BeB⁸⁺ at a bond length of 0.25: finding a lower bound with a short, complete proof

An electron moves around two fixed nuclei on the z axis: A, of charge 5, at z = −0.125, and B, of charge 4, at z = 0.125. The boron nucleus is A, not B. The electron's distances are a from A and b from B. E is the ground-state energy. In atomic units, without the constant Coulomb energy between A and B,
  H = −∇²/2 + V, with V = −5/a − 4/b.
A large variational calculation gives a computed E, which guides the searches but is not used in the proofs. The task is to prove a lower bound without a basis set, and to find an upper bound.

Use the prolate spheroidal coordinates λ = 4(a + b) and μ = 4(a − b), and let p = λ² − μ², so that λ ≥ 1, −1 ≤ μ ≤ 1 and V = 8μ/p − 72λ/p. The lowest state is unique and has no nodes, so it is a function of λ and μ. With Δ = ∇²,
  |∇λ|² = 64(λ² − 1)/p, |∇μ|² = 64(1 − μ²)/p, ∇λ·∇μ = 0, Δλ = 128λ/p, Δμ = −128μ/p.

The local energy of φ = exp(−S) is
  W = Hφ/φ = V + ΔS/2 − |∇S|²/2.
For any state ψ of this form, integration by parts gives ⟨ψ|H − W|ψ⟩ = ∫|∇ψ − ψ∇φ/φ|²/2 ≥ 0, so E ≥ inf W (Barta's inequality). Here S must be finite inside the region. It may have cusps, but no kink across a surface, which would add a delta function to W. To be checked by hand, the proof must be short, so allow at most 20 terms in the numerator of W minus a constant, as one fraction in λ and μ. Limits are for ε → 0⁺. Proved bounds are rounded outwards, the window comes from the printed bounds, and its percentage is rounded up.

A beam search adds simple terms to S one at a time, within that limit, with constants sized from the variational calculation. At each step it keeps up to three forms of S, judged by their gap to the computed E and the length of the numerator, and in all it tries about 130. The steps below retrace the start of the winning form, and show in hindsight that all but the last fall short of the final bound. Each new term is compared with others that are picked afterwards, from those that do clearly worse, or from the best few of those that are too long for the search.

Start with S = αλ + βμ, for which
  W = −32α²(λ² − 1)/p − 32β²(1 − μ²)/p + 8(8α − 9)λ/p + 8(1 − 8β)μ/p.
A search over simple configurations finds a few that bound inf W from above.
  At λ = 1, μ = 1 − ε (at B), εW tends to C₁ = 32α − 32β − 32, which must not be negative.
  At λ = 2, μ = −1 (on the axis, 0.13 from A), W is W₁ = −32α² + 128α/3 + 64β/3 − 152/3.
So inf W ≤ W₁ + 2C₁/3 = −32α² + 64α − 72 = −40 − 32(α − 1)². Whatever the coefficients, that is at most −40.

Some candidates for a term γf, with all the coefficients optimized (computed):
  f | terms in the numerator | best γ | inf W
  1/λ | 8 | no gain (meaning under about 1% of what is left to gain)
  μ²/(0.5 + μ²) | 21 | −0.23 | −36.0
  μ²/(5 + λ) | 24 | −1.0 | −29.5
  μ⁴/λ² | 15 | −0.19 | −35.0
  λμ | 7 | no gain
  μ² | 7 | −0.15 | −29.3
  μ²/λ | 13 | −0.25 | −32.8
  λμ² | 11 | −0.18 | −33.3
The winning form has f = μ², for which Δf = 128(1 − 3μ²)/p, so that S = αλ + βμ + γμ² and
  W = 64γ(1 − μ²)/p − 32α²(λ² − 1)/p + 8(8α − 9)λ/p + 8(1 − 8β)μ/p − 128γμ²/p − 32(1 − μ²)(β + 2γμ)²/p.
A search over simple configurations finds a few that bound inf W from above.
  At λ = 1.5, μ = −0.5 (0.13 from A), W is W₁ = −20α² − 12β² + 24βγ − 12γ² + 48α + 16β + 8γ − 56.
  At λ = 2, μ = 1 (on the axis, 0.13 from B), W is W₂ = −32α² + 128α/3 − 64β/3 − 128γ/3 − 136/3.
  At λ = 2, μ = 0 (in the midplane), W is W₃ = −24α² − 8β² + 32α + 16γ − 36.
So inf W ≤ W₁/2 + W₂/4 + W₃/4 = −24α² − 8β² + 12βγ − 6γ² + 128α/3 + 8β/3 − 8γ/3 − 145/3 = −785/27 − 8(9α − 8)²/27 − (12β − 9γ − 2)²/18 − (9γ + 2)²/54. Whatever the coefficients, that is at most −29.07.

Some candidates for a term δf, with all the coefficients optimized (computed):
  f | terms in the numerator | best δ | inf W
  μ²/(1 + λ) | 22 | 0.060 | −29.28
  ln(1 + λ) | 12 | −0.19 | −28.67
  μ⁴/λ² | 18 | 0.0073 | −29.29
  ln(2 + λ + μ) | 21 | −0.19 | −28.99
  μ⁴ | 10 | no gain
  ln(λ) | 9 | −0.068 | −28.78
The winning form has f = ln(1 + λ), for which Δf = 64/(λ² − μ²), so that S = αλ + βμ + γμ² + δ ln(1 + λ) and
  W = 64γ(1 − μ²)/p + 8(8α − 9)λ/p + 8(1 − 8β)μ/p − 128γμ²/p + 64δλ/(p(1 + λ)) − 32δ(λ² − 1)/(p(1 + λ)²) − 32(α + δ/(1 + λ))²(λ² − 1)/p − 32(1 − μ²)(β + 2γμ)²/p.
A search over simple configurations finds a few that bound inf W from above.
  At λ = 1/ε + 1, μ = −1 (far away, on the axis, on the side of A), W tends to W₁ = −32α².
  At λ = 2, μ = −0.5 (0.19 from A), W is W₂ = −128α²/5 − 256αδ/15 − 32β²/5 + 64βγ/5 − 32γ²/5 − 128δ²/45 + 512α/15 + 128β/15 + 64γ/15 + 128δ/15 − 592/15.
  At λ = 1, μ = −0.5 (between A and B, 0.063 from A), W is W₃ = −32β² + 64βγ − 32γ² + 256α/3 + 128β/3 + 64γ/3 + 128δ/3 − 304/3.
  At λ = 2, μ = 1 (on the axis, 0.13 from B), W is W₄ = −32α² − 64αδ/3 − 32δ²/9 + 128α/3 − 64β/3 − 128γ/3 + 32δ/3 − 136/3.
So inf W ≤ W₁/30 + 7W₂/12 + 2W₃/15 + W₄/4 = −24α² − 688αδ/45 − 8β² + 16βγ − 8γ² − 344δ²/135 + 1888α/45 + 16β/3 − 16γ/3 + 40δ/3 − 718/15, which is concave. Whatever the coefficients, that is at most −28.63.

Some candidates for a term ηf, with all the coefficients optimized (computed):
  f | terms in the numerator | best η | inf W
  ln(2 − μ) | 20 | 0.13 | −28.590
  ln(0.3 + μ²) | 24 | −0.0046 | −28.609
  λμ² | 18 | no gain
  1/λ | 16 | 0.0016 | −28.659
  μ³ | 16 | −0.0085 | −28.516
Another candidate within the limit, ln(2 + μ), does better at this step. But the winning form has f = μ³, for which Δf = 384(μ − 2μ³)/p, so that S = αλ + βμ + γμ² + δ ln(1 + λ) + ημ³.
The winning form has one more term, μ⁴, which raises inf W to about −28.433 (computed). But no short proof is found beyond this step, so stop here.
This step's optimum has α ≈ 0.944, β ≈ 0.144, γ ≈ −0.149, δ ≈ −0.198 and η ≈ −0.00847. To leave room to round the coefficients, aim for E ≥ −28.53. The best bound proved along the way is E ≥ −28.46, with S = 943λ/1000 + 29μ/200 − 3μ²/20 − ln(1 + λ)/5 − 7μ³/1000 + μ⁴/250, but its proof is not short enough to check by hand.

Round the coefficients to fractions one at a time, optimizing the rest again. Repeat with larger denominators, and keep the shortest proof found. With S = 0.944λ + 0.144μ − 0.148μ² − 0.198 ln(1 + λ) − 0.008μ³,
  p(V + 28.53) = 28.53λ² − 72λ + 8μ − 28.53μ²
  pΔS/2 = 60.416λ − 12.672λ/(1 + λ) + 6.336(λ² − 1)/(1 + λ)² − 9.472 − 10.752μ + 28.416μ² + 3.072μ³
  p|∇S|²/2 = 32(0.944 − 0.198/(1 + λ))²(λ² − 1) + 32(1 − μ²)(0.144 − 0.296μ − 0.024μ²)²
The variables separate, as p(W + 28.53) = F + G with
  F = −11.584λ + 28.53λ² − 12.672λ/(1 + λ) + 6.336(λ² − 1)/(1 + λ)² − 32(0.944 − 0.198/(1 + λ))²(λ² − 1)
  G = −9.472 − 2.752μ − 0.114μ² + 3.072μ³ − 32(1 − μ²)(0.144 − 0.296μ − 0.024μ²)²
Numerically, F is lowest near λ = 1.45, at 10.565, and G near μ = −0.66, at −10.542. As p > 0, it is enough to prove F ≥ 10.55 and G ≥ −10.55.
Clearing the denominators of F,
  N = 62500(1 + λ)(F − 10.55) = 57657 − 75511λ + 24501λ² + 853λ³
Put λ = 1 + w, with w ≥ 0. Then
  N = 7500 − 23950w + 27060w² + 853w³
Rounding each coefficient down gives N ≥ 50Q, where
  Q = 150 − 480w + 540w² + 17w³
    Its terms come closest to cancelling near w = 0.52, so try simple squares, including some that are small there, and choose among them by linear programming:
    = 120(1 − 2w)² + 30 + 60w² + 17w³
Clearing the denominators of G,
  M = 62500(10.55 + G) = 25903 − 1504μ − 127061μ² − 6912μ³ + 160256μ⁴ + 28416μ⁵ + 1152μ⁶
Put μ = 1 − 2v, with 0 ≤ v ≤ 1. Then
  M = 80250 − 1027308v + 4460716v² − 7530496v³ + 5113856v⁴ − 1130496v⁵ + 73728v⁶
    Its terms come closest to cancelling near v = 0.83, so try simple squares, including some that are small there, and choose among them by linear programming:
    = (1 − v)(4 − 25v + 25v²)²(7680 + 157v²)/4 + 7905(5 − 31v + 30v²)²/4 + 5084v³(5 − 6v)² + 2675v³(2 − 3v²)² + 495/4 + 99v/2 + 147v²/4 + 7v³ + 159v⁴/4 + 95v⁵/4 + 537v⁶/4 + 1825v⁷/4
In the final forms, every term is a product of squares and of factors that are nonnegative in the allowed ranges, so W ≥ −28.53 everywhere, and E ≥ −28.53.

For an upper bound, try ψ = P exp(−S), with S = αλ and P a polynomial. With the parameters optimized (computed), a constant polynomial gives −28.078.
For one more term in it, 10 candidates are tried. The best, and a few of those that do clearly worse, would give:
  λμ²: −28.203
  λ²: −28.083
  μ²: −28.231
Keep μ².
The other nine are tried for the next term, and are listed in the same way:
  λμ: −28.339
  μ: −28.397
  μ³: −28.311
Keep μ.

Take S = 7λ/8 and P = 6 + μ² − μ. By the variational principle E ≤ ⟨WP² + |∇P|²/2⟩/⟨P²⟩, where ⟨X⟩ is the mean of X with weight exp(−2S). Here
  W = V + ΔS/2 − |∇S|²/2 = (49 − 32λ + 16μ − 49λ²)/(2p)
  P² = 36 − 12μ + 13μ² − 2μ³ + μ⁴
  |∇P|²/2 = 32(1 − 4μ + 3μ² + 4μ³ − 4μ⁴)/p
The volume element is proportional to λ² − μ², with μ from −1 to 1 and λ from 1 to ∞. Every integrand is then a polynomial times exp(−kλ), and the integrals Aₙ of λⁿ exp(−kλ) obey Aₙ = A₀ + nAₙ₋₁/k.
With the exact means, ⟨P²⟩ = 7246/181 and ⟨WP² + |∇P|²/2⟩ ≈ −1136.77, which proves E ≤ −28.395.

Together, −28.53 ≤ E ≤ −28.395, a window of 0.135. The continuum starts at 0, so the state is bound, and the window is at most 0.48% of its binding energy.